Quantum Max Cut on a graph with 10 vertices and 15 edges

On 10 qubits, hᵢⱼ = (1 − SWAPᵢⱼ)/2 projects on a singlet. Bound the top eigenvalue λ of Σ hᵢⱼ over the 15 edges 1–2, 1–8, 2–3, 2–8, 3–4, 3–5, 4–5, 4–10, 5–6, 6–7, 6–8, 7–8, 8–9, 8–10, 9–10.

Bounds are rounded outwards (lower ones down, upper ones up). Percentages come from the printed bounds, and the share of λ that the matching achieves is rounded down.

Any state's score bounds λ from below. A maximum cut, {1,3,6,7,9,10} | {2,4,5,8}, misses 2–8, 4–5, 6–7, 9–10, and scores 11/2 as a product state. Singlets on the matching 1–2, 3–5, 4–10, 6–7, 8–9 leave 1/4 on the other edges, and score 5 + 10/4 = 7.5.

From above, a star of d edges has Σh ≤ (d+1)/2, so the positive parts of 2⟨h⟩ − 1 form a fractional matching. Its dual, yᵢ + yⱼ ≥ 1 with y = 1/2 on every vertex, gives λ ≤ (15 + 5)/2 = 10.

Squares of Hermitian operators are nonnegative, and expand by h² = h and {hᵢⱼ, hᵢₖ} = (hᵢⱼ + hᵢₖ − hⱼₖ)/2. Images are under the 6 symmetries generated by (4 5)(6 10)(7 9) and (1 7)(2 6)(3 5).
  (10 − 8h₂,₃ − 3(h₃,₄ + h₃,₅))² = 100 − 72h₂,₃ − 34.5(h₃,₄ + h₃,₅) − 12(h₂,₄ + h₂,₅) − 4.5h₄,₅, weight 4, 3 images
  (3 − 2(h₁,₂ + h₁,₈ + h₂,₈))² = 9 − 6(h₁,₂ + h₁,₈ + h₂,₈), weight 49, 3 images
The weighted sum is ≥ 0, with constant 3×4×100 + 3×49×9 = 2523. Dropping non-edges, each coefficient of −h should reach 294:
  1–2, 6–7, 9–10: 49×6 = 294
  1–8, 7–8, 8–9: 49×6 = 294
  2–3, 4–10, 5–6: 4×72 = 288, short by 6 each
  2–8, 6–8, 8–10: 49×6 = 294
  3–4, 3–5, 4–5: 2×4×34.5 + 4×4.5 = 294
Since h ≤ 1, λ ≤ (2523 + 18)/294 < 8.6429.

Diagonalization certifies 7.8686 ≤ λ ≤ 7.8687. Measured from the lower end, the stars are 27% off and these squares 9.8%. At level k of a hierarchy, a semidefinite program finds the best sum of squares of degree-k polynomials in Paulis or swaps:
  Pauli level 1 (12 moments): λ ≤ 10.3896, 32% off
  swap level 1 (132 moments): λ ≤ 8.2150, 4.4% off
  Pauli level 2 (132 moments, 0.1 s): λ ≤ 8.0235, 2.0% off
  swap level 1 plus products of two edges (396 moments, 0.4 s): λ ≤ 7.8826, 0.18% off

Uncertified ⟨h⟩ at swap level 1 (in brackets, one of several top eigenstates, symmetrized), for one edge of each symmetry class: 0.59 (0.67) on 1–2, 0.57 (0.51) on 1–8, 0.78 (0.72) on 2–3, 0.32 (0.26) on 2–8, 0.48 (0.46) on 3–4.

Total spin 5 scores 0. For each lower total spin S, the top eigenvalue, and its bound from swap level 1 with ⟨hS²⟩ = S(S+1)⟨h⟩ imposed:
  S = 4, irrep [9,1], dimension 10 − 1 = 9: x/2 ≈ 3.553, where x³ − 12x² + 39x − 30 = 0; bound 3.553
  S = 3, irrep [8,2], dimension 45 − 10 = 35: 5.679; bound 5.798
  S = 2, irrep [7,3], dimension 120 − 45 = 75: 6.897; bound 7.263
  S = 1, irrep [6,4], dimension 210 − 120 = 90: 7.859; bound 8.133
  S = 0, irrep [5,5], dimension 252 − 210 = 42: 7.869; bound 8.077
Only S = 0 and 1 have bounds reaching λ.

By the printed squares alone, the matching achieves 7.5/8.6429 ≥ 86.7% of λ.